A random-field ferromagnet on the two-leg ladder, repeating every 24 sites

The infinite two-leg ladder consists of the integer points (x, y) with y = 0 or 1, with metric R² = x² + y². Spins σ = ±1 have H = −Σ J σσ′ − Σ η σ, with bonds on the pairs at R² = 1. The couplings have period (12,0). A cell's sites are a (0,0), b (1,0), c (2,0), d (3,0), e (4,0), f (5,0), g (6,0), h (7,0), i (8,0), j (9,0), k (10,0), l (11,0), m (0,1), n (1,1), o (2,1), p (3,1), q (4,1), r (5,1), s (6,1), t (7,1), u (8,1), v (9,1), w (10,1), x (11,1). Two letters name a bond, which may cross into the next cell. Unless listed, J = 1 and η = 0.

Sample 1: η = −1 on b, e, g, q, s; η = 1 on d, k, p; η = −2 on o, r; η = 2 on a, h, v, w; η = −3 on f, i, l; η = 3 on m, n.
Sample 2: η = −1 on n, v; η = −2 on i; η = 2 on b; η = −3 on d, h, m; η = 3 on c, j.
Sample 3: η = 1 on j, q, t; η = −2 on d; η = −3 on s, u; η = 3 on k, n.
Sample 4: η = −1 on m, u, w, x; η = 1 on r; η = −2 on i; η = 2 on a, v; η = −3 on b, g; η = 3 on d, h, j, n, o, p.

Bound each sample's ground-state energy per cell, E₀, over all configurations of the infinite lattice.

Per cell, E = −S + 2W, where S is the sum of the strengths |J| and |η|, and W is that sum over the broken (positive) terms. A path of bonds between opposite fields, written [a…b], must break a bond or an end's field. If such paths are weighted so that those through each term add to at most its strength, their total weight is at most W. Those tried here repeat no letter and have at most 6 terms.

Sample 1 has S = 71. Its shortest candidates have 3 terms ([ab], [al], [bn], [de], [gh], [hi], [kl], [no], [op], [pq]), and the best weights give W ≥ 8. Breaking al, de, gh, hi, kl, no, b, p in every cell (a single letter is a field) would pay for these, but gives [dco] no break. Allowing up to 4, 5 terms (32, 73 candidates) gives 11, 12.
The certificate puts weight 1 on [ab], [al], [de], [gh], [hi], [kl], [no], [pq], [ijv], [iuv], [lxw], [nbco]. So E₀ ≥ −71 + 2·12 = −47.
Setting σ = +1 only on a, j, k, m, n, v, w, x breaks ab, al, bn, ij, kl, lx, no, uv, d, h, p, so W = 12 and E₀ = −47. The shortest paths proved 67% of W.

Sample 2 has S = 57. Its shortest candidates have 3 terms ([bn], [cd], [ij], [jv]), and the best weights give W ≥ 4. Breaking bn, cd, ij, jv in every cell would pay for these, but gives [bam] no break. Allowing up to 4, 5 terms (10, 19 candidates) gives 6, 7.
The certificate puts weight 1 on [bn], [cd], [ij], [bam], [copd], [iuvj], [jkwv]. So E₀ ≥ −57 + 2·7 = −43.
Setting σ = +1 only on b, c breaks ab, bn, cd, co, j, so W = 7 and E₀ = −43. The shortest paths proved 57% of W.

Sample 3 has S = 53. Its shortest candidates have 3 terms ([st], [tu]), and the best weights give W ≥ 1. Breaking t in every cell would pay for these, but gives [deq] no break. Allowing up to 4, 5 terms (7, 15 candidates) gives 3, 6.
The certificate puts weight 1 on [tu], [jiu], [qrs], [dcbn], [dpon], [kwvu]. So E₀ ≥ −53 + 2·6 = −41.
Setting σ = +1 only on a, b, j, k, l, m, n, v, w, x breaks bc, ij, no, uv, q, t, so W = 6 and E₀ = −41. The shortest paths proved 17% of W.

Sample 4 has S = 71. Its shortest candidates have 3 terms ([ab], [am], [bn], [gh], [hi], [ij], [mn], [uv], [vw]), and the best weights give W ≥ 8. Breaking ab, bn, gh, hi, ij, uv, vw, m in every cell would pay for these, but gives [alx] no break. Allowing up to 4, 5 terms (27, 54 candidates) gives 11, 12.
The certificate puts weight 1 on [ab], [am], [bn], [gh], [hi], [ij], [uv], [vw], [bcd], [gfr], [nmx], [gsth]. So E₀ ≥ −71 + 2·12 = −47.
Setting σ = +1 on the whole cell breaks b, g, i, m, u, w, x, so W = 12 and E₀ = −47. The shortest paths proved 67% of W. A ground state can break terms with spare strength only at zero density, and here these are al, co, de, dp, ef, eq, iu, jk, jv, kl, kw, lx, no, op, pq, qr, rs, tu, wx, d, j, n, o, p.

All this took 0.1 s, with the cell's paths already listed.